Completing the square for He₂H₃⁶⁺ as a centred trigonal pyramid

Nucleus 1 (charge 2) is at (0,0,0); nuclei 2–4 (charge 1) are at height z = 0, 1.2 from the z axis, at azimuths 0°, 120° and 240°; nucleus 5 (charge 2) is at (0,0,0.96). They are held fixed. An electron in ℝ³, at distances r₁, …, r₅ from them, has H = −½Δ − 2/r₁ − 1/r₂ − 1/r₃ − 1/r₄ − 2/r₅ in atomic units. We bound its ground energy E from below by an inequality that holds point by point.

Bounds are rounded outwards (lower ones down, upper ones up). Gaps, and the percentages of them closed, come from the printed numbers.

For any real vector field F, ‖∇ψ + Fψ‖² ≥ 0 shows that E is at least the infimum of W = V + ½div F − ½|F|², V being H's potential. With unit vectors uᵢ pointing away from the nuclei, div uᵢ = 2/rᵢ. So F = 2u₁ + u₂ + u₃ + u₄ + 2u₅ cancels V exactly, but reaches |F| = 7 far away and proves only E ≥ −24.5.

The point group C₃v makes the sites within {2–4} equivalent. The distances are
site | to 1 | to 2 | to 3 | to 4 | to 5
1 | 0 | 1.2 | 1.2 | 1.2 | 0.96
2 | 1.2 | 0 | 2.08 | 2.08 | 1.54
5 | 0.96 | 1.54 | 1.54 | 1.54 | 0

Keep those cusps but let F = Σ fᵢuᵢ weaken with tᵢ = rᵢ/(rᵢ + 1.2). Then V + ½div F = Σ [(fᵢ − Zᵢ)/rᵢ + ½uᵢ·∇fᵢ], Zᵢ being the charges. Tuning the coefficients, and then searching among round ones nearby, gives
f₁ = 2 − 3t₁ − t₁² + 1.5t₁(t₂+t₃+t₄) + 4.5t₁t₅,
f₂ = 1 − 2t₂ − 2.5t₂² + 0.5t₂(t₃+t₄) + t₂t₅,
f₅ = 2 − 2.5t₅ − 4t₅² + 4t₅t₁ + 0.5t₅(t₂+t₃+t₄),
and the others by symmetry. Far away every t is 1, so Σ fᵢ = 7 + 3×(−1.5) + 1 = 3.5 and W = −6.125. At some nearer points, in floating point, with W from the two rounded columns before it:
point | all tᵢ | all fᵢ | V + ½div F | ½F² | W
centroid | 0.14 0.50 0.50 0.50 0.39 | 2.12 −0.19 −0.19 −0.19 0.93 | −5.946 | 0.612 | −6.558
midway 1–5 | 0.29 0.52 0.52 0.52 0.29 | 2.10 −0.29 −0.29 −0.29 1.51 | −6.175 | 0.034 | −6.209
midway 1–2 | 0.33 0.33 0.57 0.57 0.49 | 2.35 0.41 −0.42 −0.42 0.85 | −4.457 | 1.819 | −6.276
midway 2–5 | 0.39 0.39 0.58 0.58 0.39 | 2.27 0.22 −0.49 −0.49 1.33 | −4.750 | 1.948 | −6.698
midway 2–3 | 0.33 0.46 0.46 0.60 0.49 | 2.38 0.01 0.01 −0.53 0.86 | −4.218 | 2.930 | −7.148
At a nucleus W stays finite, but can depend on the direction of approach: −6.92 ± 0.12 at 1, −5.68 ± 1.30 at 2 and −6.59 ± 0.32 at 5. The lowest value that a search finds is −7.202, at the distances 0.70, 1.9, 1.1, 1.1, 0.89 from the nuclei. Points prove nothing between them, so interval arithmetic covers space, up to symmetry, with about 30000 boxes, and proves W ≥ −7.21 in all of them and beyond. Hence E ≥ −7.21.

W is concave in the coefficients, so tuning them is a convex problem. The proved floors below come from unrounded coefficients, tuned with a penalty on their size and a margin far away to spare boxes; the last column is the optimum without those, on sample points and uncertified. If ten million boxes give no proof, the penalty is raised, and the table counts only the last try. Gaps are measured from the top of −6.8147 ≤ E ≤ −6.8078, which 16 Sturmian shells give in 2.1 s.
terms in fᵢ | coefficients | E ≥ | gap/(−E) | boxes | time | optimum
tᵢ | 3 | −10.04 | 47% | 3000 | 0.4 s | −9.97
up to tᵢ² | 6 | −9.07 | 33% | 40000 | 0.3 s | −9.00
up to tᵢ⁴ | 12 | −7.68 | 13% | 400000 | 0.9 s | −7.64
up to tᵢ², tᵢtⱼ | 13 | −6.97 | 2.4% | 800000 | 3.0 s | −6.96
up to tᵢ³, tᵢtⱼ | 16 | −6.96 | 2.2% | 800000 | 2.9 s | −6.95
up to tᵢ⁴, tᵢtⱼ, tᵢ²tⱼ, tᵢtⱼ² | 33 | −6.866 | 0.85% | 5000000 | 13 s | −6.832

From the optimum −9.00, two more powers of tᵢ close 62% of the gap, and the products tᵢtⱼ instead close 93%. Leaving out one product and its symmetric partners lowers the optimum −6.96 to −7.26 for t₁t₅ (0.96 apart), −7.08 for t₁t₂ (1.2 apart), −7.04 for t₂t₃ (2.08 apart) and −7.00 for t₂t₅ (1.54 apart).